Slowest relaxation of a stirred mixture of 4 species

N particles react by
A + C ⇌ A + D, k = 2 forward, 4 back
A + C ⇌ 2B, k = 2 forward, 8 back
A + D ⇌ 2B, k = 3 forward, 6 back
B + C ⇌ B + D, k = 3 forward, 6 back
2C ⇌ C + D, k = 3 forward, 6 back
2C ⇌ 2D, k = 1 forward, 4 back
C + D ⇌ 2D, k = 1 forward, 2 back
at rates k·nn′/N, or k·n(n − 1)/N for like reactants. Bound the master equation's least nonzero decay rate Δ, over all compositions, as N → ∞.

All bounds are rounded outwards (lower ones down, upper ones up). The percentage width comes from the printed bounds.

Write dp/dt = −Hp/N. Detailed balance holds at A:B:C:D = 2:1:2:1, so H is similar to a sum of positive terms hᵢⱼ, one for each pair of particles. It conserves n(B) + 2n(C) + 2n(D). Two particles: H = [[4,−4,−16], [−2,7,−12], [−2,−3,28]] on AC,AD,BB; H = [[3,−6], [−3,6]] on BC,BD; H = [[8,−6,−8], [−6,7,−4], [−2,−1,12]] on CC,CD,DD; and H = 0 on any other pair. So a pair term has norm at most 30.466.

Upper bounds. The fractions obey a′ = −2ac − 3ad + 14b², b′ = 4ac + 6ad − 28b², c′ = −4ac + 4ad + 8b² − 3bc + 6bd − 5c² + 5cd + 10d², d′ = 2ac − 7ad + 6b² + 3bc − 6bd + 5c² − 5cd − 10d². Near an equilibrium, linear observables are eigenfunctions up to an error of order 1/√N, so each nonzero eigenvalue x of the linearized dynamics is at least Δ. Among the species present, its matrix is minus the Jacobian. For absent species it is instead minus the rate matrix of one such particle in that background, which counts as lost when a reaction leaves two of them. A search for equilibria with low x gave these examples. By composition A:B:C:D,
1:0:0:0 has [[0,0,0,0], [0,0,0,0], [0,0,4,−4], [0,0,−2,7]], x²(x² − 11x + 20) = 0, so Δ ≤ (11 − √41)/2 ≤ 2.29844.
0:0:2:1 has [[7,0,0,0], [0,0,0,0], [0,0,15,−30], [0,0,−15,30]]/3, x²(3x − 7)(x − 15) = 0, so Δ ≤ 7/3.
1:3:36:18 has [[126,−84,2,3], [−252,168,−4,−6], [72,−48,283,−562], [54,−36,−281,565]]/58, x²(3364x² − 66236x + 250571) = 0, so Δ ≤ 5.109.
2:1:2:1 has [[7,−28,4,6], [−14,56,−8,−12], [4,−16,26,−44], [3,−12,−22,50]]/6, x²(18x² − 417x + 2407) = 0, so Δ ≤ (139 − √65)/12 ≤ 10.92.
1:1:4:2 has [[14,−28,2,3], [−28,56,−4,−6], [8,−16,37,−70], [6,−12,−35,73]]/8, x²(64x² − 1440x + 7781) = 0, so Δ ≤ (90 − √319)/8 ≤ 9.018.

Lower bounds. H² sums products of pair terms that coincide (≥ 0), share one particle (T) or are disjoint (R ≥ 0). If T + tR ≥ κH for n particles and some fixed t, averaging over the n-subsets of N particles gives T + tR(n − 3)/(N − 3) ≥ κH(N − 2)/(n − 2). For large N the left side is at most H², so Δ ≥ κ/(n − 2). For n = 3, κ is the least generalized eigenvalue away from the zero mode. On the classes of connected states on which H acts:
AAC,AAD,ABB: H = [[8,−8,−16], [−4,14,−12], [−4,−6,28]], T = [[48,−88,−16], [−44,114,−52], [−4,−26,68]], κ² − 11κ + 20 = 0, κ = (11 − √41)/2
ABC,ABD,BBB: H = [[7,−10,−48], [−5,13,−36], [−2,−3,84]], T = [[112,−6,−2616], [−3,180,−2088], [−109,−174,4704]], 41κ² − 2656κ + 20142 = 0, κ = 8.771
ACC,ACD,ADD,BBC,BBD: H = [[16,−10,−8,−16,0], [−10,18,−12,−12,−16], [−2,−3,26,0,−12], [−4,−3,0,34,−12], [0,−2,−6,−6,40]], T = [[208,−190,−80,−216,448], [−190,290,−332,20,−176], [−20,−83,450,140,−356], [−54,5,140,422,−732], [56,−22,−178,−366,816]], κ = 2.229
BCC,BCD,BDD: H = [[14,−12,−8], [−12,16,−16], [−2,−4,24]], T = [[186,−192,24], [−192,294,−408], [6,−102,384]], (4κ − 45)(5κ − 99) = 0, κ = 45/4
CCC,CCD,CDD,DDD: H = [[24,−12,−8,0], [−18,22,−16,−24], [−6,−8,26,−12], [0,−2,−2,36]], T = [[492,−324,−72,384], [−486,582,−384,−792], [−54,−192,534,−468], [48,−66,−78,876]], (κ − 15)(κ − 24)(7κ − 195) = 0, κ = 15
So Δ ≥ 2.22.
For n = 4, t = 1, κ is the least generalized eigenvalue away from the zero mode. On the worst classes of connected states on which H acts:
AAAC,AAAD,AABB: H = [[12,−12,−16], [−6,21,−12], [−6,−9,28]], T + R = [[144,−264,−32], [−132,342,−104], [−12,−78,136]], κ² − 22κ + 80 = 0, κ = 11 − √41
AABC,AABD,ABBB: H = [[11,−14,−48], [−7,20,−36], [−4,−6,84]], T + R = [[272,−100,−2664], [−50,474,−2244], [−222,−374,4908]], 61κ² − 4627κ + 61964 = 0, κ = 17.37
AACC,AACD,AADD,ABBC,ABBD,BBBB: H = [[24,−14,−8,−16,0,0], [−14,29,−20,−12,−16,0], [−2,−5,40,0,−12,0], [−8,−6,0,38,−16,−96], [0,−4,−12,−8,47,−72], [0,0,0,−2,−3,168]], T + R = [[576,−532,−96,−360,576,1536], [−532,886,−1064,−64,−320,2304], [−24,−266,1324,188,−576,864], [−180,−32,376,1002,−872,−15840], [144,−80,−576,−436,1708,−12384], [16,24,36,−330,−516,23520]], κ = 6.375
ACCC,ACCD,ACDD,ADDD,BBCC,BBCD,BBDD: H = [[36,−16,−8,0,−16,0,0], [−24,37,−24,−24,−12,−16,0], [−6,−12,44,−24,0,−12,−16], [0,−2,−4,57,0,0,−12], [−6,−3,0,0,48,−18,−8], [0,−4,−6,0,−18,53,−28], [0,0,−2,−9,−2,−7,64]], T + R = [[1308,−864,−120,576,−688,640,256], [−1296,1690,−1376,−1272,40,−472,1216], [−90,−688,1888,−1920,488,−472,−640], [72,−106,−320,2730,48,164,−1000], [−258,10,244,144,1700,−1524,−256], [240,−118,−236,492,−1524,2362,−2792], [24,76,−80,−750,−64,−698,3216]], κ = 4.557
So Δ ≥ 2.27.

Lower bounds on Δ as n grows. Knabe's version uses only the n-particle gap ε and the pair term's norm, and the other columns are κ/(n − 2):
n | largest matrix | gap ε of H ≥ | Knabe (ε − 30.466)/(n − 2) | t = 0 | t = 1 | t = 100 | seconds
3 | 5 | 16.93 | none | 2.228 | 2.228 | 2.228 | 0.05
4 | 7 | 25 | none | 2.275 | 2.278 | 2.284 | 0.08
5 | 9 | 32 | 0.511 | 2.2918 | 2.2965 | 2.29843 | 0.09
7 | 15 | 40 | 1.9068 | 2.29843 | 2.29843 | 2.29843 | 0.1
10 | 26 | 47.61 | 2.143 | 2.29843 | 2.29843 | 2.29843 | 0.2
15 | 51 | 59.36 | 2.22 | 2.29843 | 2.29843 | 2.29843 | 0.4
25 | 126 | 82.47 | 2.26 | 2.29843 | 2.29843 | 2.29843 | 2

So 2.29843 ≤ Δ ≤ 2.29844, a width of under 0.001% of the upper bound. A worst state (uncertified) at n = 25, t = 100 has mean composition 95:2:2:1%, against 100:0:0:0% for the best equilibrium above.